Quantum Max Cut on a 3-regular triangle-free graph with 10 vertices and 15 edges, with weights

On 10 qubits, hᵢⱼ = (1 − SWAPᵢⱼ)/2 projects on a singlet. Bound the top eigenvalue λ of Σ w hᵢⱼ over the 15 edges:
w = 3 on 1–4, 1–6, 4–5, 5–8, 6–7, 7–8
w = 2 on 2–10, 3–9
w = 1 on 1–2, 2–3, 3–4, 5–6, 7–10, 8–9, 9–10

Bounds are rounded outwards (lower ones down, upper ones up). Percentages come from the printed bounds, and the share of λ that the matching achieves is rounded down.

Any state's score bounds λ from below. A maximum cut, {1,3,5,7,10} | {2,4,6,8,9}, misses 7–10, 8–9, and scores 27/2 as a product state. Singlets on the matching 1–4, 2–10, 3–9, 5–8, 6–7 leave 1/4 on the other edges, and score 13 + 16/4 = 17.

From above, a star of d edges has Σh ≤ (d+1)/2, so the positive parts of 2⟨h⟩ − 1 form a fractional matching. Its dual, yᵢ + yⱼ ≥ w with y = 3 on {4,6,8}, 2 on {3} and 1 on {2,10} (0 elsewhere), gives λ ≤ (29 + 13)/2 = 21.

Squares of Hermitian operators are nonnegative, and expand by h² = h and {hᵢⱼ, hᵢₖ} = (hᵢⱼ + hᵢₖ − hⱼₖ)/2. Images are under the 4 symmetries generated by (1 4)(2 3)(5 6)(7 8)(9 10) and (1 7)(2 10)(3 9)(4 8).
  (5 − h₁,₂ − 3(h₁,₄ + h₁,₆))² = 25 − 6h₁,₂ − 15(h₁,₄ + h₁,₆) − 1.5(h₂,₄ + h₂,₆) − 4.5h₄,₆, weight 10, 4 images
  (3 − (h₁,₂ + h₂,₃) − 2h₂,₁₀)² = 9 − 3.5(h₁,₂ + h₂,₃) − 6h₂,₁₀ − 0.5h₁,₃ − (h₁,₁₀ + h₃,₁₀), weight 4, 4 images
  (10 − 2h₁,₂ − 3h₂,₃ − 8h₂,₁₀)² = 100 − 25h₁,₂ − 36h₂,₃ − 76h₂,₁₀ − 3h₁,₃ − 8h₁,₁₀ − 12h₃,₁₀, weight 1, 4 images
  (3 − 2(h₁,₆ + h₆,₇))² = 9 − 6(h₁,₆ + h₆,₇) − 2h₁,₇, weight 5, 2 images
  (5 − 3(h₁,₆ + h₆,₇) − h₅,₆)² = 25 − 15(h₁,₆ + h₆,₇) − 6h₅,₆ − 1.5(h₁,₅ + h₅,₇) − 4.5h₁,₇, weight 8, 2 images
The weighted sum is ≥ 0, with constant 4×10×25 + 4×4×9 + 4×100 + 2×5×9 + 2×8×25 = 2034. Dropping non-edges, each coefficient of −h should reach 100w:
  1–2, 3–4, 7–10, 8–9: 10×6 + 4×3.5 + 25 = 99, short by 1 each
  1–4, 7–8: 2×10×15 = 300
  1–6, 4–5, 5–8, 6–7: 10×15 + 5×6 + 8×15 = 300
  2–3, 9–10: 2×4×3.5 + 2×36 = 100
  2–10, 3–9: 2×4×6 + 2×76 = 200
  5–6: 2×8×6 = 96, short by 4
Since h ≤ 1, λ ≤ (2034 + 8)/100 = 20.42.

Diagonalization certifies 19.26137 ≤ λ ≤ 19.26138. Measured from the lower end, the stars are 9.0% off and these squares 6.0%. At level k of a hierarchy, a semidefinite program finds the best sum of squares of degree-k polynomials in Paulis or swaps:
  Pauli level 1 (15 moments): λ ≤ 26.8033, 39% off
  swap level 1 (193 moments): λ ≤ 19.3764, 0.60% off
  Pauli level 2 (193 moments, 0.2 s): λ ≤ 19.2747, 0.069% off
  swap level 1 plus products of two edges (753 moments, 0.8 s): λ ≤ 19.26138, <0.001% off

Uncertified ⟨h⟩ at swap level 1 (in brackets, the top eigenstate), for one edge of each symmetry class: 0.36 (0.31) on 1–2, 0.74 (0.75) on 1–4, 0.69 (0.69) on 1–6, 0.53 (0.52) on 2–3, 0.89 (0.91) on 2–10, 0.55 (0.55) on 5–6.

Total spin 5 scores 0. For each lower total spin S, the top eigenvalue, and its bound from swap level 1 with ⟨hS²⟩ = S(S+1)⟨h⟩ imposed:
  S = 4, irrep [9,1], dimension 10 − 1 = 9: x/2 ≈ 6.709, where x³ − 21x² + 115x − 178 = 0; bound 6.710
  S = 3, irrep [8,2], dimension 45 − 10 = 35: 11.983; bound 12.243
  S = 2, irrep [7,3], dimension 120 − 45 = 75: 15.159; bound 15.874
  S = 1, irrep [6,4], dimension 210 − 120 = 90: 17.618; bound 18.311
  S = 0, irrep [5,5], dimension 252 − 210 = 42: 19.261; bound 19.357
Only S = 0 has a bound reaching λ.

By the printed squares alone, the matching achieves 17/20.42 ≥ 83.2% of λ.